Closing an energy window from both sides: 7 electrons in 6 orbitals of CH₂=CH···CH₃···N=CH₂ with C1 1.62 Å from C5 and 2.67 Å from N

The reacting complex CH₂=CH···CH₃···N=CH₂, with C1 1.62 Å from C5 and 2.67 Å from N, in a straight line. Bond lengths in Å: C1–H3, C1–H4 1.08. We keep 7 electrons in 6 delocalized ROHF/6-31G orbitals of the doublet, named by their main parts, and freeze the other 32. Filled in the mean field: 1 = sp(N) + σ(C1–H3) + σ(C1–H4), 2 = sp(N), 3 = σ(C1–H3) − σ(C1–H4). Half filled: 4 = p(N). Empty: 5 = σ*(C1–H3) + σ*(C1–H4), 6 = σ*(C1–H3) − σ*(C1–H4).

H = Σ h_pq E_pq + ½ Σ (pq|rs)(E_pq E_rs − δ_qr E_ps), where E_pq = a_p†a_q + b_p†b_q, and a and b annihilate up and down electrons. Our bounds are for this finite model, defined by these rounded integrals, with h_pq = h_qp, (pq|rs) = (qp|rs) = (rs|pq) and all others zero. Repulsion integrals under 4 were replaced by their mean field. All energies are in millihartree.
h11 = −2940, h22 = −2866, h33 = −2607, h44 = −2420, h55 = −1926, h66 = −1823, h12 = 1, h14 = 30, h15 = −237, h24 = 101, h25 = 68, h36 = −100, h45 = 2
(11|11) = 548, (11|22) = 293, (11|33) = 501, (11|44) = 242, (11|55) = 529, (11|66) = 491, (22|22) = 690, (22|33) = 235, (22|44) = 585, (22|55) = 243, (22|66) = 233, (33|33) = 525, (33|44) = 197, (33|55) = 501, (33|66) = 521, (44|44) = 640, (44|55) = 200, (44|66) = 195, (55|55) = 548, (55|66) = 507, (66|66) = 549
(12|12) = 67, (13|13) = 127, (14|14) = 9, (15|15) = 105, (16|16) = 49, (23|23) = 12, (24|24) = 86, (25|25) = 10, (26|26) = 5, (35|35) = 71, (36|36) = 117, (56|56) = 110
(11|12) = −84, (11|14) = 6, (11|15) = 78, (11|24) = −29, (11|25) = −24, (11|36) = 17, (22|12) = 124, (22|14) = −12, (22|15) = 14, (22|36) = −5, (33|12) = −88, (33|14) = 8, (33|15) = 36, (33|24) = −26, (33|25) = −12, (33|36) = 38, (44|12) = 108, (44|14) = −15, (44|15) = 9, (55|12) = −94, (55|14) = 9, (55|15) = 62, (55|24) = −26, (55|25) = −20, (55|36) = 6, (66|12) = −86, (66|14) = 8, (66|15) = 38, (66|24) = −25, (66|25) = −12, (66|36) = 52
(12|14) = −8, (12|15) = −22, (12|24) = 5, (12|25) = 9, (12|36) = −8, (13|16) = −37, (13|23) = −39, (13|26) = 10, (13|34) = 7, (13|35) = −59, (13|56) = 106, (14|24) = 25, (15|24) = −4, (15|25) = −33, (15|36) = 77, (15|45) = 6, (16|23) = 11, (16|26) = −15, (16|35) = 54, (16|56) = −48, (23|35) = 18, (23|56) = −33, (25|36) = −24, (26|35) = −16, (26|56) = 14, (34|56) = 6, (35|56) = −69, (36|45) = 4

We want a narrow window on the energy E of the lowest doublet. Is the lower bound or the trial state more at fault? The variational 2-RDM (two-electron reduced density matrix) lower bound, or bootstrap, is a semidefinite program. Its unknowns are the one- and two-body moments (expectation values), and it minimizes ⟨H⟩ under conditions that the true state meets. The moments that it finds, the minimizer, need not be those of any state. They can be taken real, and averaged over spin rotations and the changes of orbitals' signs that leave H unchanged. For an open shell, averaging over rotations makes the program smaller but the bound weaker. We start with the sum rules ⟨N⟩ = 7, ⟨E_pq N⟩ = 7⟨E_pq⟩ and ⟨S²⟩ = ¾, and with ⟨O†O⟩ ≥ 0 for every O that removes two electrons (the P condition), adds two (Q) or moves one (G). At each step we try further conditions, going on to larger ones, up to a limit, if none gains much. We shortlist them by their results, and from that list keep the cheapest that gains at least nine tenths as much as the best. We then try some larger trial states, and take the smallest that would gain more than that condition did. As if full CI were out of reach, we allow at most 178 coefficients.

For orbital 1, say, α1 = a1†a1, β1 = b1†b1, n1 = E11, q1 = n1 − 1, S1 is its spin, and z1, s1 and d1 project on zero, single and double occupation. A configuration lists the number of electrons in each orbital. The upper bound comes from a cheap configuration-interaction (CI) trial state, here CI in the configurations 222100, 121111, 220102, 022120, 220120 and 022102, at −11854.200. Its main configurations, with their weights rounded down, are 222100 98.4%, 121111 0.59%, 220102 0.45%, 022120 0.27%, 220120 0.18%, 022102 0.04%. We start from the minimizer's likeliest configuration, and add others, now and later, in order of their gains in perturbation theory. Numbers are computed in floating point unless they are called proved. Proved bounds are rounded outwards. Unproved energies and gains can be off by 1 in their last digit, as we round them so that they add up. Working uses the printed numbers, an expectation value given without working uses the unrounded moments, and a 0 may be a small number rounded.

Step 1. P, Q and G give −11858.405, which leaves a gap of 4.205. We show a few of the moments, rounded, in units of 10⁻⁴. We mostly pick ones that differ a lot from the trial state's, or that a test below depends on.
moment | meaning | trial state | minimizer
d5 | orbital 5 doubly occupied | 46 | 64
z3 | orbital 3 empty | 64 | 73
S3·S4 | spin correlation of orbital 3 and p(N) | 0 | −80
S4·S6 | spin correlation of p(N) and orbital 6 | 0 | 37
S5·S6 | spin correlation of orbital 5 and orbital 6 | −43 | −41
E51E52 | electrons from orbital 1 to orbital 5 and from sp(N) to orbital 5 | 0 | 400
E52E63 | electrons from sp(N) to orbital 5 and from orbital 3 to orbital 6 | 0 | 314
Against the trial state, the minimizer changes the terms of H that move no electrons by +5.25. Among the others, it saves most on moving two electrons from orbital 1 and sp(N) to orbital 5 (−2.64), then two electrons from sp(N) and orbital 3 to orbitals 5 and 6 (−2.04), then a pair from orbital 1 to orbital 5 (−1.63).

Erdahl's T1 condition is ⟨O†O + OO†⟩ ≥ 0 for any sum O of products of three annihilators. The three-body terms cancel. T2 is like T1, but for products of a creator followed by two annihilators. The negative eigenvalues of the whole T1 matrix, over spin orbitals, add up to −351 in those units, with most weight on products of the orbitals 346 (23%), 345 (12%), 146 (10%) and 145 (9%). Those of T2 add up to −1409, led by 3†34 (10%), 4†36 (5%), 3†14 (4%) and 6†35 (4%).

To find the numbered tests, we scan thousands of simple inequalities at the minimizer, and pick a few that it breaks, favouring short ones with a large estimated gain.

(1) W = 2 S1·S3 + S3·S4 vanishes unless orbital 3 has an unpaired electron. If only orbital 1 has one too, W ≥ −3/2, and if only 4 has, W ≥ −¾. If both have, W is ¾ in the quartet and −¾ ± ½√3 in the doublets. So, rounding down, W ≥ −(13/8) s3.
⟨(13/8) s3 + 2 S1·S3 + S3·S4⟩ = (13/8)(48) + 2(−37) + (−80) = −76, which is impossible. The trial state gives 10.1.

(2) The spin of orbital 6 can couple to orbital 5 only while that holds one electron, and S5·S6 is −¾ in a singlet and ¼ in a triplet. So S5·S6 ≥ −¾ s5.
⟨¾ s5 + S5·S6⟩ = ¾(46) + (−41) = −6.5, which is impossible. The trial state gives 1.4.

Braces limit O to some orbitals. Three sets in braces give the orbitals for each of O's three factors. Doublet or quartet limits O to that spin. We can ask that a few orbitals have a positive reduced density matrix, with only the electron numbers and spins that the other orbitals can complete. Its higher moments are new unknowns, shared with any other condition on those orbitals.
A condition's cost is its number of Lagrange multipliers: one for an equation or inequality, and r(r + 1)/2 for each spin block with r rows, which makes 2034 for P, Q and G. Its least eigenvalue is that of its matrix at the current minimizer, in the moments' units, with a row for each distinct product of operators. Its gain is the rise in the bound when we add it and solve again. A density matrix has a row for each allowed state. Higher moments are chosen to make the least eigenvalue as large as possible, even where kept conditions share them.
To search for good orbitals for a type of condition, we estimate the gains of many choices, solve with up to three of the most promising, and list the best. Other candidates may just take the orbitals of a numbered test. In all we solve with 11 conditions, and list 7.
condition | cost | least eigenvalue | gain
(1) alone | 1 | – | 0.005
density matrix of {5,6} | 15 | −1.1 | 0.047
(2) for every choice of orbitals | 30 | – | 0.047
T2 on {5,6} | 39 | −4.4 | 0.047
quartet T2 on {5,6}†{1,5,6}{3,5,6} | 78 | −9.4 | 0.507
density matrix of {1,3,4} | 104 | −2.3 | 0.013
T2 on {1,5,6}†{5,6}{3,5,6} | 345 | −15 | 0.545
We keep quartet T2 on {5,6}†{1,5,6}{3,5,6}, and the gap falls to 3.698.

We can also lower the upper bound. The trial state has 10 coefficients, one for each spin-adapted configuration, and we try some with more.
trial state | coefficients | fall in energy
the same CI with 112120 and 211111 added | 17 | 2.411
CI with a fixed number of electrons in each group of orbitals (2 in {1,5}, 2 in {2}, 2 in {3,6}, 1 in {4}) | 17 | −3.734
CI with at most one singly occupied orbital | 60 | −12.008
CISDT (up to three electrons moved from 222100) | 172 | 2.835
We move to the same CI with 112120 and 211111 added, at −11856.611, and the gap falls to 1.287.

Step 2.
moment | meaning | trial state | minimizer
q4n5 | excess electrons in p(N) times electrons in orbital 5 | 0 | 18
S3·S4 | spin correlation of orbital 3 and p(N) | 0 | −87
S4·S5 | spin correlation of p(N) and orbital 5 | 0 | 39
E54² | a pair from p(N) to orbital 5 | 0 | 1
E63² | a pair from orbital 3 to orbital 6 | −1346 | −1420

The negative eigenvalues of T1 add up to −413, led by 346 (20%), 345 (16%), 145 (13%) and 356 (7%). Those of T2 add up to −1429, led by 3†34 (10%), 4†36 (5%), 4†35 (5%) and 1†34 (5%).

(3) An orbital that is empty or doubly occupied acts as a spin ½ (Anderson's pseudospin), which adding a pair flips. W = ¼[(n4 − 1)(n5 − 1) + (E45² + E54²)] is a product of the pseudospins of p(N) and orbital 5. It is ¼ or −¾ if neither is singly occupied, and otherwise 0. So W ≤ ¼(1 − s4).
⟨¼(1 − s4) − W⟩ = ⟨¼ + ¼ q4 − ¼ s4 − ¼ q4n5 − ½ E54²⟩ = 2500 + ¼(2) − ¼(9997) − ¼(18) − ½(1) = −3.75, which is impossible. The trial state gives 0.

(4) X = α4 + β4 − α5 takes integer values, so X(X − 1) ≥ 0.
⟨½X(X − 1)⟩ = ⟨α5 + α4β4 − α4α5 − β4α5⟩ = 91 + 2 − 63 − 37 = −7, which is impossible. The trial state gives 0.

We solve with 22 conditions, and list 9. From a long list like this one we also drop some at random, but never the best of all.
condition | cost | least eigenvalue | gain
(3) alone | 1 | – | 0.011
density matrix of {4,5} | 15 | −12 | 0.048
(4) for every choice of orbitals | 30 | – | 0.047
quartet T2 on {3,6}†{1,4,5,6}{3,4,5,6} | 210 | −36 | 0.045
T1 on {1,3,5,6} | 220 | −6.9 | 0.161
T2 on {1,5,6}†{5,6}{3,5,6} | 345 | −2.9 | 0.074
density matrix of {1,3,5,6} | 846 | −0.26 | 0.380
T1 on {1,2,3,5,6} | 875 | −8.0 | 0.434
quartet T2 on {1,2,3,5,6}†{1,4,5,6}{3,4,5,6} | 1275 | −41 | 0.232
We keep T1 on {1,2,3,5,6}, and the gap falls to 0.853.

trial state | coefficients | fall in energy
the same CI with 112102 and 020122 added | 20 | 0.440
the same CI with 112102, 020122, 202120 and 110122 added | 23 | 0.578
the same CI with 112102, 020122, 202120, 110122, 122020, 221011, 112210 and 202102 added | 29 | 0.667
CISDT (up to three electrons moved from 222100) | 172 | 0.424
We move to the same CI with 112102 and 020122 added, at −11857.051, and the gap falls to 0.413.

Step 3.
moment | meaning | trial state | minimizer
d6 | orbital 6 doubly occupied | 53 | 54
S3·S4 | spin correlation of orbital 3 and p(N) | 0 | −66
S4·S5 | spin correlation of p(N) and orbital 5 | 0 | 30
S4·S6 | spin correlation of p(N) and orbital 6 | 0 | 38
E51E52 | electrons from orbital 1 to orbital 5 and from sp(N) to orbital 5 | 333 | 359
Against the trial state, the minimizer changes the terms of H that move no electrons by +0.83. Among the others, it saves most on moving two electrons from orbital 1 and sp(N) to orbital 5 (−0.17), then two electrons from orbitals 1 and 3 to orbitals 5 and 6 (−0.16), then an electron from orbital 1 to sp(N) (−0.16).

The negative eigenvalues of T1 add up to −191, led by 346 (30%), 345 (20%), 146 (16%) and 145 (15%). Those of T2 add up to −669, led by 3†34 (13%), 4†36 (9%), 6†46 (8%) and 4†35 (7%).

(5) The spin of p(N) can couple to orbital 6 only while that holds one electron. So S4·S6 ≤ ¼ s6.
⟨¼ s6 − S4·S6⟩ = ¼(69) − 38 = −20.75, which is impossible. The trial state gives 16.9.

(6) X = β4 + α5 + α6 − β5 − β6 takes integer values, so X(X − 1) ≥ 0.
⟨½X(X − 1)⟩ = ⟨β5 + β6 + β4α5 − β4β5 + β4α6 − β4β6 − α5β5 + α5α6 − β5α6 − α5β6 + β5β6 − α6β6⟩ = 90 + 88 + 35 − 56 + 31 − 57 − 56 + 2 − 35 − 35 + 2 − 54 = −45, which is impossible. The trial state gives 2.1.

We solve with 20 conditions, and list 9.
condition | cost | least eigenvalue | gain
(6) alone | 1 | – | 0.004
density matrix of {4,6} | 15 | −11 | 0.001
(5) for every choice of orbitals | 30 | – | 0.002
(6) for every choice of orbitals | 60 | – | 0.004
density matrix of {1,3,5,6} | 846 | −0.01 | 0.021
density matrices of {1,4,5,6} and {3,4,5,6} | 1692 | −1.3 | 0.054
T2 on {3,4,5,6}†{5,6}{1,2,3,6} | 2236 | −40 | 0.034
all of T1 | 2695 | −41 | 0.081
quartet T2 on {1,2,3,5,6}†{1,3,4,5,6}{2,3,4,5,6} | 2850 | −28 | 0.052
The last addition has cut the gain of the density matrix of {1,3,5,6} from 0.380 to 0.021. We keep all of T1, and the gap falls to 0.332.

trial state | coefficients | fall in energy
the same CI with 202120 and 110122 added | 23 | 0.138
the same CI with 202120, 110122, 122020 and 221011 added | 26 | 0.189
the same CI with 202120, 110122, 122020, 221011, 202102, 112210, 120112 and 222010 added | 32 | 0.235
CISD (up to two electrons moved from 222100) | 87 | −0.024
We move to the same CI with 202120 and 110122 added, at −11857.189, and the gap falls to 0.194.

We stop here, as the gap is under 0.3.

T2′ extends T2 by letting each of its two squares add its own single annihilators, on any of the same orbitals, to O.
These three additions cost 3648. Leaving out each addition in turn would lose 0.000, 0.000 and 0.081. So T1 on {1,2,3,5,6}, for one, could now be dropped. For comparison, with the last trial state, P, Q and G would leave 0.121 with all of T2′ at a cost of 30201.

For the member of the multiplet with Sz = S, which S₊ annihilates, instead of the average over rotations, P, Q and G alone would cost 5772 and leave an energy gap of 1.119.

For the conditions that we kept, the Lagrange multipliers write H as a constant plus terms with nonnegative expectation values (a sum-of-squares certificate, too long to print). Rounding them and the trial state, checking in exact arithmetic and rounding the result outwards proves −11857.383 ≤ E ≤ −11857.189.
Evaluating the certificate in the trial state shows where the remaining gap is, rounded so as to add up: 0.018 in P, 0.024 in Q, 0.089 in G and 0.063 in all of T1. The other conditions have under 0.001 each. Full CI, which is affordable here, gives −11857.305, so 0.116 of the gap is the trial state's own error.